Gap of an XYZ ferromagnet at its factorizing field on the square lattice

Spins ½ sit on the square lattice (each site has 4 neighbours). H sums a term h over the bonds: P + Q, where P projects on |↑↑⟩ − 2|↓↓⟩ and Q on the singlet. Bound the least nonzero level Δ in the limit of large tori.

All bounds are rounded outwards (lower ones down, upper ones up). The percentage width comes from the printed bounds.

In Pauli matrices, h = 1/2 − (9/20)XX′ − (1/20)YY′ − (3/20)(Z + Z′). The two uniform products of |↑⟩ ± (√2/2)|↓⟩ have zero energy, and overlap by 1/3 per site. This H also governs the second moments of a random circuit of Haar gates on sites of dimension 3.

Upper bounds. Call one ground state's spin 0 and the orthogonal spin 1. Then h gives 01 the energy 9/10 and 11 the energy 1/5, with amplitude −1/10 for 01 ↔ 10 and −√2/5 for 01 ↔ 11. Waves of a few flips become orthogonal to both ground states on large tori. One flip spread evenly over all sites costs 4 × 4/5 = 16/5. The normalized uniform waves of one flip and two on bonds have the matrix [[16/5,−4/5], [−4/5,28/5]], whose lowest level gives Δ ≤ 2.96. Bloch waves of all configurations within 1, 2 moves of one flip (3, 13 per cell, 0.02 s) give 2.96, 2.93, and 89.0% of the best one's weight is on single flips. Allowing up to 5 moves gains nothing in the first 3 digits.

Lower bounds come from H² ≥ γH. In H², products of disjoint bonds are ≥ 0, and adjacent ones obey {h,h′} ≥ −c(h + h′), with c set by the worse parity sector of three spins:
on ↑↑↑, ↓↓↑, ↓↑↓, ↑↓↓: h + h′ = [[4,−4,0,−4], [−4,13,−5,0], [0,−5,10,−5], [−4,0,−5,13]]/10, {h,h′} = [[8,−28,40,−28], [−28,80,−65,41], [40,−65,50,−65], [−28,41,−65,80]]/100, c = 3/10
Also h² = h. So each bond is left with γ = 1 − 6 × 0.3 ≈ −0.80, which proves nothing.

Knabe's argument squares the star of bonds at each site, which counts each adjacent pair once and each h² twice. The star of 4 has gap ≥ 0.765 (a root of 100x³ − 540x² + 833x − 366). Then each bond is left with γ = 0.765 + 0.765 − 1, and Δ ≥ 0.53.
The squares of bonds have gap (10 − 3√2)/5 ≥ 1.151. Square each instead, correct the count of h², and pay c for the adjacent pairs left over. Then each bond is left with γ = 2 × 1.151 − 1 − 2 × 0.3, and Δ ≥ 0.702.

A semidefinite program instead splits H² − γH, sharing out its nearby products and each P and Q among clusters so that every cluster's operator is ≥ 0:
clusters added | shapes so far | unknown weights | Δ ≥ | seconds
three connected sites | 2 | 4 | fails (≈ −0.80) | 0.02
a site with its neighbours and all their mutual bonds | 3 | 8 | 0.530 | 0.03
loops of 4 sites | 4 | 12 | 1.07 | 0.03
all connected sets of 4 | 8 | 39 | 1.08 | 0.09
all connected sets of 5 | 19 | 165 | 1.38 | 0.2
two loops with a common bond, up to 7 sites | 20 | 179 | 1.84 | 0.3
Without the products of disjoint bonds, the last row would give 0.530.

So 1.84 ≤ Δ ≤ 2.93, a width of 37% of the upper bound.